15 + 4 unequal charges on the sphere S² with the logarithmic repulsion −ln r

19 classical particles lie on the unit sphere in ℝ³: 15 of kind A with charge q = 1 and 4 of kind B with charge q = 2. A pair at chord distance r has the energy qq′ times −ln r. Enclose the lowest total energy E₀.

Bounds are rounded outwards (lower ones down, upper ones up). Unless stated otherwise, gaps come from the printed bounds.

With t = x·y = 1 − r²/2, two unit charges have f(t) = −½ ln(2 − 2t). The zonal polynomials of S² are P₁ = t, P₂ = (3t² − 1)/2, P₃ = (5t³ − 3t)/2, P₄ = (35t⁴ − 30t² + 3)/8, … By the addition theorem, Σ_ij z_i z_j P_k(t_ij) ≥ 0 for any weights z.

First take z = q. Then any h = Σ c_k P_k ≤ f with c₁, c₂, … ≥ 0 gives E₀ ≥ [529c₀ − 31h(1)]/2, as Σq = 23 and Σq² = 31. That is the Delsarte–Yudin problem for M = 529/31 ≈ 17.065 equal particles. If their low multipoles vanished, a particle's partners would have Σ t^j = M⟨t^j⟩ − 1, with the uniform average ⟨t^j⟩, that is −1, 4.6882, −1, 2.4129, −1, 1.4378, … The best h of degree m touches f at the nodes t of their Gauss or Radau rule, with weights w, and proves 15.5 Σ w f. The table uses the unrounded t and w.
m | t (w) | f(t) | lower bound
1 | −0.062 (16.06) | −0.3768 | −93.9
2 | −1 (3.96), 0.245 (12.1) | −0.6931, −0.2062 | −81.25
3 | −0.613 (7.82), 0.460 (8.25) | −0.5857, −0.03823 | −75.87
4 | −1 (1.69), −0.365 (7.88), 0.548 (6.5) | −0.6931, −0.5021, 0.05050 | −74.36
5 | −0.814 (3.93), −0.153 (6.71), 0.595 (5.43) | −0.6443, −0.4180, 0.1060 | −73.814
6 | −1 (0.55), −0.738 (3.95), −0.112 (6.29), 0.601 (5.27) | −0.6931, −0.6229, −0.3996, 0.1134 | −73.769

A single h touches f at the same t for all pairs, whatever their charges. Instead give pairs of the kinds a and b their own h_ab = c_ab + Σ G_k[a, b] P_k ≤ f. If the matrices G_k are positive semidefinite, each multipole term T_k = ½ Σ_ij q_i q_j G_k[a_i, a_j] P_k(t_ij) is nonnegative, and E is a constant plus Σ_pairs qq′(f − h_ab) + Σ T_k. A certificate of degree 4, checked in interval arithmetic, is
h_AA = −0.2313 + 0.655 P₁ + 0.2739 P₂ + 0.1227 P₃ + 0.0419 P₄
h_AB = −0.23635 + 0.634 P₁ + 0.2475 P₂ + 0.0964 P₃ + 0.0261 P₄
h_BB = −0.24325 + 0.6137 P₁ + 0.2237 P₂ + 0.0762 P₃ + 0.0163 P₄
The G_k pass an exact positivity test, with determinants 1.8×10⁻⁵, 1.5×10⁻⁵, 5.7×10⁻⁵, 1.8×10⁻⁶. The constant is qq′c_ab for each pair, less ½q² Σ_k G_k[a, a] for each particle:
E₀ ≥ 105 × (−0.2313) + 120 × (−0.23635) + 24 × (−0.24325) − 7.5 × 1.0935 − 8 × 0.9299 = −74.12695.

Semidefinite programs give the best certificates. The middle columns are the dual optimum's nearest shell with at least 0.05 partners, as t (partners), and are uncertified.
degree | A around A | A around B | B around B | lower bound | seconds
1 | −0.029 (14) | −0.078 (15) | −0.129 (3) | −93.8 | 0.04
2 | 0.292 (10.93) | 0.221 (10.51) | 0.145 (2.72) | −81.15 | 0.07
4 | 0.618 (5.79) | 0.502 (5.65) | 0.378 (1.82) | −74.120 | 0.1
5 | 0.682 (4.52) | 0.534 (5.13) | 0.384 (1.68) | −73.491 | 0.1
7 | 0.697 (3.98) | 0.566 (4.79) | 0.401 (1.41) | −73.3134 | 0.2
12 | 0.7 (3.74) | 0.566 (5.33) | 0.416 (0.89) | −73.3019 | 0.4
20 | 0.7 (3.71) | 0.566 (5.4) | 0.416 (0.83) | −73.3017 | 0.7

The best of 800 numerical descents (point group Cs) has its nearest pairs in these ranges (up to four in a row).
pairs | t (partners) | energy of all such pairs
A around A | 0.76 to 0.62 (3.73), 0.33 to 0.31 (0.4), 0.24 to 0.23 (0.4), 0.16 to 0.05 (2.8) | −27.56721
A around B | 0.59 to 0.52 (5), 0.4 (0.25), 0.003 to −0.03 (1.5), −0.1 to −0.23 (3.25) | −37.03242
B around B | 0.44 (1), −0.26 (1.5), −0.93 (0.5) | −8.66606
So −73.3017 ≤ E₀ ≤ −73.2656. Relative to the correlation energy (the 25.17 saved over random positions), the gap is 2.0% with a single h of degree 6, and with matrices 82% at degree 1, 31% at 2, 3.4% at 4, 0.90% at 5, 0.19% at 7, 0.14% at 12 and 0.14% at 20.

From unrounded values, the last gap comes from f − h on AA pairs (32%), f − h on AB pairs (11%), T₆ (10%), T₈ (8%) and other terms, each no larger (39% in all). In the degree-20 certificate, the top eigenvectors of G₁, G₂, …, times the charges, weight a B 1.91, 1.73, 1.45, 1.08, 0.58, −0.1 times as much as an A, against the charge ratio 2.